Spectral gap of a quantum graph with twelve vertices and 14 wires

The wires are AC, AJ, GH of length 1; CK, DF, EL, HI of length 2; AB, CD, EH of length 3; DE, DG, FG, FH of length 4. The Hamiltonian is −d²/dx², with ψ continuous and outgoing slopes that add up to zero at each vertex, so λ₁ = 0. Bound the gap λ₂. How far does it rise when two vertices are merged?

Bounds are rounded outwards (lower ones down, upper ones up). Percentages and ratios come from the printed bounds.

Cutting AB, AC, AJ, CD, CK, EL or HI disconnects the graph, so rearrangement compares it only with an interval of the same length 36 (Nicaise): λ₂ ≥ π²/1296 ≥ 0.00761.

From above, take ψ linear on each wire, with A = 10, B = 12, C = 8, D = −1, E = −4, F = −3, G = −4, H = −4, I = −5, J = 10, K = 9, L = −4.

wire | ℓ | ∫ψ′² | ∫ψ | ∫ψ²
AB | 3 | 4/3 | 33 | 364
AC | 1 | 4 | 9 | 244/3
AJ | 1 | 0 | 10 | 100
CD | 3 | 27 | 21/2 | 57
CK | 2 | 1/2 | 17 | 434/3
DE | 4 | 9/4 | −10 | 28
DF | 2 | 2 | −4 | 26/3
DG | 4 | 9/4 | −10 | 28
EH | 3 | 0 | −12 | 48
EL | 2 | 0 | −8 | 32
FG | 4 | 1/4 | −14 | 148/3
FH | 4 | 1/4 | −14 | 148/3
GH | 1 | 0 | −4 | 16
HI | 2 | 1/2 | −9 | 122/3
all | 36 | 121/3 | −11/2 | 1047

With its mean removed, λ₂ ≤ (121/3)/(1047 − (−11/2)²/36) = 5808/150647 ≤ 0.03856.

On all such functions, ∫ψ′² − 0.036∫ψ² has the diagonal (2.273, 0.2973, 1.761, 1.177, 0.9753, 0.88, 1.392, 1.963, 0.476, 0.988, 0.476, 0.476) and the off-diagonals −1.006 for ℓ = 1, −0.512 for ℓ = 2, −0.3513 for ℓ = 3 and −0.274 for ℓ = 4. Of its pivots 2.27, 0.243, 1.22, 1.08, 0.906, 0.618, 1.04, 0.150, −1.27, 0.232, 0.118, 0.082, one is negative, so these functions' gap exceeds 0.036. The rest of a general ψ vanishes at the vertices, adds its energy without a cross term, and costs at least π²/16. By Cauchy–Schwarz, 1/λ₂ ≤ 1/0.036 + 16/π², so λ₂ ≥ 0.03401. Dividing the wires into equal elements, the same two arguments give:

length | nodes | lower | upper | width/upper | time
1 | 34 | 0.03697 | 0.03712 | 0.40% | 3 ms
1/2 | 70 | 0.036995 | 0.037031 | 0.097% | 4 ms
1/4 | 142 | 0.0370000 | 0.0370087 | 0.024% | 10 ms
1/8 | 286 | 0.0370011 | 0.0370034 | 0.0062% | 60 ms

On a wire of length ℓ, a solution of energy k² is fixed by its end values, which allows an exact count. The number of levels below k² is Σ⌊kℓ/π⌋ plus the number of negative Gaussian pivots of the vertex matrix with diagonal Σ cot kℓ and off-diagonals −1/sin kℓ.

Here every kℓ is below π, so only the pivots count.

k | pivots, A to L | count
0.19235 | 11.8, 1.25, 6.30, 5.54, 4.67, 3.15, 5.28, 0.371, −16.6, 1.14, 0.443, 0.00099 | 1
0.19236 | 11.8, 1.25, 6.30, 5.54, 4.67, 3.15, 5.28, 0.371, −16.7, 1.14, 0.443, −0.00026 | 2

The count alone gives 0.0369985 ≤ λ₂ ≤ 0.0370024, and its lower bound is 4.9 times the first one. The elements' best lower bound is sharper, so in all 0.0370011 ≤ λ₂ ≤ 0.0370024.

Merging is one constraint, so the new gap lies between λ₂ and λ₃. The same count gives λ₃ ≤ 0.1334, and is repeated for eight of the 66 pairs, starting where the trial ψ differs most.

merged | trial ψ at its vertices | new λ₂ ≥ | new λ₂ ≤ | change of midpoint
B with I | 12, −5 | 0.085278 | 0.085279 | +130%
A with G | 10, −4 | 0.11662 | 0.11663 | +215%
B with D | 12, −1 | 0.071898 | 0.071899 | +94%
C with H | 8, −4 | 0.11525 | 0.11526 | +211%
D with I | −1, −5 | 0.040653 | 0.040654 | +9.9%
C with J | 8, 10 | 0.038845 | 0.038846 | +5.0%
F with L | −3, −4 | 0.037293 | 0.037294 | +0.79%
G with H | −4, −4 | 0.037239 | 0.037241 | +0.64%

Among these, the largest rise is 215%, for A with G.